6 bosons with inverse-square, Coulomb and linear forces in 3D

In the 3D continuum (ħ = 1), 6 bosons have H = Σ pᵢ²/2 + Σ (2/(3rᵢⱼ²) − 1/rᵢⱼ + rᵢⱼ/2), with 15 pairs. Bound the lowest energy E at zero total momentum.

Final and intermediate bounds are rounded outwards (lower ones down, upper ones up), with their coefficients rounded in the safe direction. Gaps come from the printed numbers.

1. Hall and Post's identity. At zero total momentum Σ pᵢ² = Σ (pᵢ − pⱼ)²/6, so H is 1/3 of a sum over pairs of h = −∇² + 2/r² − 3/r + 3r/2.

2. A Coulomb envelope. Positive powers of r are convex in 1/r, so they lie above their tangents, and −∇² − g/r ≥ −g²/(2ℓ + 2)² at angular momentum ℓ. The term 2/r² acts as ℓ = 1.
Touching at r = 1.4, h ≥ −∇² + 2/r² + 4.2 − 5.94/r ≥ 4.2 − 5.94²/16 ≥ 1.9947.
So E ≥ 5·1.9947 ≥ 9.973.

3. Local energies. If φu > 0 and Q = r(h − ε)(φu)/φ ≥ 0, then h ≥ ε at that angular momentum, by Barta's inequality. The polynomial u is the series solution of Q = 0, cut off and rounded down.
ε = 2.15, φ = r·exp(−1.8r): Q = −ru″ − (4 − 3.6r)u′ + (4.2 − 5.39r + 1.5r²)u.
Then u = 1 + 1.05r gives Q ≥ 2.8r − 4.160r² + 1.575r³ ≥ 0, as 4.160² ≤ 4·2.8·1.575.
ε = 2.27, φ = r·exp(−2.2r): Q = −ru″ − (4 − 4.4r)u′ + (5.8 − 7.11r + 1.5r²)u.
Then u = 1 + 1.45r + 0.768r² gives Q ≥ 2.403r² − 3.286r³ + 1.152r⁴ ≥ 0, as 3.286² ≤ 4·2.403·1.152.
ε = 2.33, φ = r·exp(−2.5r): Q = −ru″ − (4 − 5r)u′ + (7 − 8.58r + 1.5r²)u.
Then u = 1 + 1.75r + 1.24r² + 0.420r³ gives Q ≥ 0.02r + 0.005r² + 1.225r³ − 1.744r⁴ + 0.63r⁵ ≥ 0, as 1.744² ≤ 4·1.225·0.63.
ε = 2.37, φ = r·exp(−2.8r): Q = −ru″ − (4 − 5.6r)u′ + (8.2 − 10.21r + 1.5r²)u.
Then u = 1 + 2.05r + 1.808r² + 0.8691r³ + 0.2265r⁴ gives Q ≥ 0.0009r² + 0.00082r³ + 0.76938r⁴ − 1.0090r⁵ + 0.33975r⁶ ≥ 0, as 1.0090² ≤ 4·0.76938·0.33975.
The first polynomial gives E ≥ 5·2.15 = 10.75, and the last E ≥ 5·2.37 = 11.85.

4. A trial state. With all 6 in exp(−r²/2), the relative motion has the oscillator energy 15/2, half of it kinetic, and Σ⟨1/rᵢⱼ²⟩ = 15, Σ⟨1/rᵢⱼ⟩ = 15·√(2/π) ≥ 11.968 and Σ⟨rᵢⱼ⟩ = 15·2√(2/π) ≤ 23.937.

5. The upper bound. Stretching that state by t gives ⟨H⟩ ≤ 55/(4t²) − 11.968/t + 11.969t. At t = 1.07, E ≤ 13.632.

Result: 11.85 ≤ E ≤ 13.632. Relative to the trial state's kinetic energy, (15/4)/1.07² ≈ 3.28, the gaps are 112% (Coulomb envelope), 87.9% (first polynomial) and 54.3% (last polynomial). The pair's numerical solution, which guided each ε, would give 12.080 (uncertified).

Second case. 6 bosons have H = Σ pᵢ²/2 + Σ (2/(3rᵢⱼ²) − 4/rᵢⱼ + rᵢⱼ), with 15 pairs.

1. Hall and Post's identity. At zero total momentum Σ pᵢ² = Σ (pᵢ − pⱼ)²/6, so H is 1/3 of a sum over pairs of h = −∇² + 2/r² − 12/r + 3r.

2. A Coulomb envelope. The term 2/r² acts as ℓ = 1.
Touching at r = 0.6, h ≥ −∇² + 2/r² + 3.6 − 13.08/r ≥ 3.6 − 13.08²/16 ≥ −7.093.
So E ≥ 5(−7.093) ≥ −35.47.

3. Local energies.
ε = −6.85, φ = r·exp(−3.8r): Q = −ru″ − (4 − 7.6r)u′ + (3.2 − 7.59r + 3r²)u.
Then u = 1 + 0.8r gives Q ≥ 1.05r − 3.08r² + 2.4r³ ≥ 0, as 3.08² ≤ 4·1.05·2.4.
ε = −6.74, φ = r·exp(−4.2r): Q = −ru″ − (4 − 8.4r)u′ + (4.8 − 10.9r + 3r²)u.
Then u = 1 + 1.2r + 0.494r² gives Q ≥ 0.5904r² − 1.785r³ + 1.482r⁴ ≥ 0, as 1.785² ≤ 4·0.5904·1.482.
ε = −6.684, φ = r·exp(−4.6r): Q = −ru″ − (4 − 9.2r)u′ + (6.4 − 14.476r + 3r²)u.
Then u = 1 + 1.6r + 1.048r² + 0.3238r³ gives Q ≥ 0.004r + 0.0004r² + 0.63835r³ − 1.5434r⁴ + 0.9714r⁵ ≥ 0, as 1.5434² ≤ 4·0.63835·0.9714.
The first polynomial gives E ≥ 5(−6.85) = −34.25, and the last E ≥ 5(−6.684) = −33.42.

4. A trial state. As in the last case.

5. The upper bound. Stretching that state by t gives ⟨H⟩ ≤ 55/(4t²) − 47.872/t + 23.937t. At t = 0.51, E ≤ −28.79.

Result: −33.42 ≤ E ≤ −28.79. Relative to the trial state's kinetic energy, (15/4)/0.51² ≈ 14.4, the gaps are 46.4% (Coulomb envelope), 37.9% (first polynomial) and 32.2% (last polynomial). The pair's numerical solution would give −33.29 (uncertified).

Third case. 6 bosons have H = Σ pᵢ²/2 + Σ (2/(3rᵢⱼ²) − 2/rᵢⱼ + 4rᵢⱼ), with 15 pairs.

1. Hall and Post's identity. At zero total momentum Σ pᵢ² = Σ (pᵢ − pⱼ)²/6, so H is 1/3 of a sum over pairs of h = −∇² + 2/r² − 6/r + 12r.

2. A Coulomb envelope. The term 2/r² acts as ℓ = 1.
Touching at r = 0.7, h ≥ −∇² + 2/r² + 16.8 − 11.88/r ≥ 16.8 − 11.88²/16 ≥ 7.979.
So E ≥ 5·7.979 ≥ 39.89.

3. Local energies.
ε = 8.6, φ = r·exp(−3.6r): Q = −ru″ − (4 − 7.2r)u′ + (8.4 − 21.56r + 12r²)u.
Then u = 1 + 2.1r gives Q ≥ 11.2r − 33.3r² + 25.2r³ ≥ 0, as 33.3² ≤ 4·11.2·25.2.
ε = 9.0, φ = r·exp(−4.5r): Q = −ru″ − (4 − 9r)u′ + (12 − 29.25r + 12r²)u.
Then u = 1 + 3r + 3.3r² gives Q ≥ 0.75r + 23.2r² − 60.6r³ + 39.6r⁴ ≥ 0, as 60.6² ≤ 4·23.2·39.6.
ε = 9.3, φ = r·exp(−5r): Q = −ru″ − (4 − 10r)u′ + (14 − 34.3r + 12r²)u.
Then u = 1 + 3.5r + 4.97r² + 3.38r³ gives Q ≥ 0.09r² + 20.24r³ − 56.30r⁴ + 40.56r⁵ ≥ 0, as 56.30² ≤ 4·20.24·40.56.
ε = 9.52, φ = r·exp(−5.7r): Q = −ru″ − (4 − 11.4r)u′ + (16.8 − 42.01r + 12r²)u.
Then u = 1 + 4.2r + 7.643r² + 7.678r³ + 4.317r⁴ gives Q ≥ 0.0168r² + 0.01957r³ + 38.544r⁴ − 89.222r⁵ + 51.804r⁶ ≥ 0, as 89.222² ≤ 4·38.544·51.804.
The first polynomial gives E ≥ 5·8.6 = 43, and the last E ≥ 5·9.52 = 47.6.

4. A trial state. As in the last case.

5. The upper bound. Stretching that state by t gives ⟨H⟩ ≤ 55/(4t²) − 23.936/t + 95.748t. At t = 0.54, E ≤ 54.54.

Result: 47.6 ≤ E ≤ 54.54. Relative to the trial state's kinetic energy, (15/4)/0.54² ≈ 12.9, the gaps are 114% (Coulomb envelope), 89.5% (first polynomial) and 53.8% (last polynomial). The pair's numerical solution would give 48.32 (uncertified).